13 repelling beads joined by 16 springs into two beads bridged by strands of 3, 3, 3, 3 and 4 springs

Classical beads a to m move in three dimensions. Each of the springs ab, af, ah, aj, am, bc, cd, de, dg, di, dk, ef, gh, ij, kl, lm has the energy r²/2, and each of the 78 pairs of beads adds 1/r, r being their distance. Springs can cross. Enclose the lowest energy E₀.

Bounds are rounded outwards (lower ones down, upper ones up), the best c down, and energies in other dimensions up. Unless stated otherwise, gaps come from the printed bounds, and shares of the gap are rounded so that they add up.

For any w > 0, 1/r ≥ m(w) − wr²/2 with m = (3/2)w^(1/3), and equality at w = 1/r³. Giving each pair a weight w leaves Σ m(w) plus a quadratic form in the positions, with the matrix Ω = L − L(w), where L is the springs' graph Laplacian and L(w) that of the weights. So Ω ⪰ 0 proves E₀ ≥ Σ m(w).

Equal weights. The degrees are 5, 2, 2, 5, 2, 2, 2, 2, 2, 2, 2, 2, 2, and det(λ − L) = λ(λ − 1)³(λ − 3)³(λ³ − 10λ² + 26λ − 13)(λ³ − 10λ² + 26λ − 19). Its lowest nonzero root, 0.65354, must cover the eigenvalue 13w of L(w), so w = 0.05027 (rounded down) and E₀ ≥ 43.18.

Paths. There are 16, 31, 31 pairs at graph distances D = 1, 2, 3. Try w = c/D³. By Cauchy–Schwarz a pair's r² is at most D times the sum of r² along a shortest path, so it loads each spring there by c/D², shared equally among such paths. The loads, divided by c, are
am dk: 1 + 5/4 + 9/9 = 3.25
ab af ah aj cd de dg di: 1 + 5/4 + (21/4)/9 = 2.8333
kl lm: 1 + 2/4 + 6/9 = 2.1667
bc ef gh ij: 1 + 2/4 + (21/4)/9 = 2.0833
Loads up to 1 keep Ω ⪰ 0, so c ≈ 0.3077. The unrounded c gives m ≈ 1.0127, 0.5063, 0.3376 and E₀ ≥ 42.36. Testing Ω directly allows c = 0.4481, for 48.01.

Free weights. E is convex in the Gram matrix of the beads, so its minimum in 12 dimensions is easy to find, and its unrounded distances give the best w, here rounded down.
pairs | D | r | w | m | r in 3D
ab af ah aj cd de dg di | 1 | 1.545 | 0.271 | 0.9707 | 1.52–1.57
am dk | 1 | 1.677 | 0.211 | 0.8930 | 1.72
bc ef gh ij | 1 | 1.278 | 0.478 | 1.1728 | 1.30–1.32
kl lm | 1 | 1.329 | 0.426 | 1.1287 | 1.36
ac ae ag ai bd df dh dj | 2 | 2.225 | 0.0908 | 0.6742 | 2.22–2.27
al dl | 2 | 2.663 | 0.0529 | 0.5631 | 2.71
bf bh bj ce cg ci eg ei fh fj gi hj | 2 | 2.349 | 0.0771 | 0.6384 | 1.74–2.85
bm ck ek fm gk hm ik jm | 2 | 2.587 | 0.0577 | 0.5796 | 1.99–3.13
km | 2 | 2.135 | 0.102 | 0.7008 | 2.20
ad | 3 | 2.005 | 0.124 | 0.7480 | 2.03
ak dm | 3 | 2.663 | 0.0529 | 0.5631 | 2.72
be bg bi cf ch cj eh ej fg fi gj hi | 3 | 2.674 | 0.0522 | 0.5606 | 2.17–3.13
bk cm em fk gm hk im jk | 3 | 3.070 | 0.0345 | 0.4883 | 2.61–3.56
bl cl el fl gl hl il jl | 3 | 3.298 | 0.0278 | 0.4544 | 2.64–3.93
Ω has the diagonal 3.112, 0.652, 0.652, 3.112, 0.652, 0.652, 0.652, 0.652, 0.652, 0.652, 0.839, 0.82, 0.839, and exact elimination finds only the positive pivots 3.11, 0.482, 0.129, 0.211, 0.455, 0.004, 0.422, 0.003, 0.366, 0.003, 0.009, 0.008. So E₀ ≥ 52.16. Weights of 14 digits (<0.01 s) give 52.18, and with the best of 150 descents in 3D,
52.18 ≤ E₀ ≤ 53.35.

Relative to the upper bound, the gap is 19% with equal weights, 21% with paths, 10% with the best c and 2.2% with free weights. The relaxed optimum spans 5 dimensions (numerically), with Σx² = 12.8, 7.56, 5.52, 5.52, 5.52 along its principal axes. The trial has Σx² = 18.7, 11.2, 7.89. Of the gap, from unrounded values, 0.1% is the quadratic form Ω, and the tangents lose 99.9%, led by the rows of bf (39.6%), bm (20.3%) and be (18.6%). The best energies found in 1D (74.76) and in 2D (57.02) obey the same bound.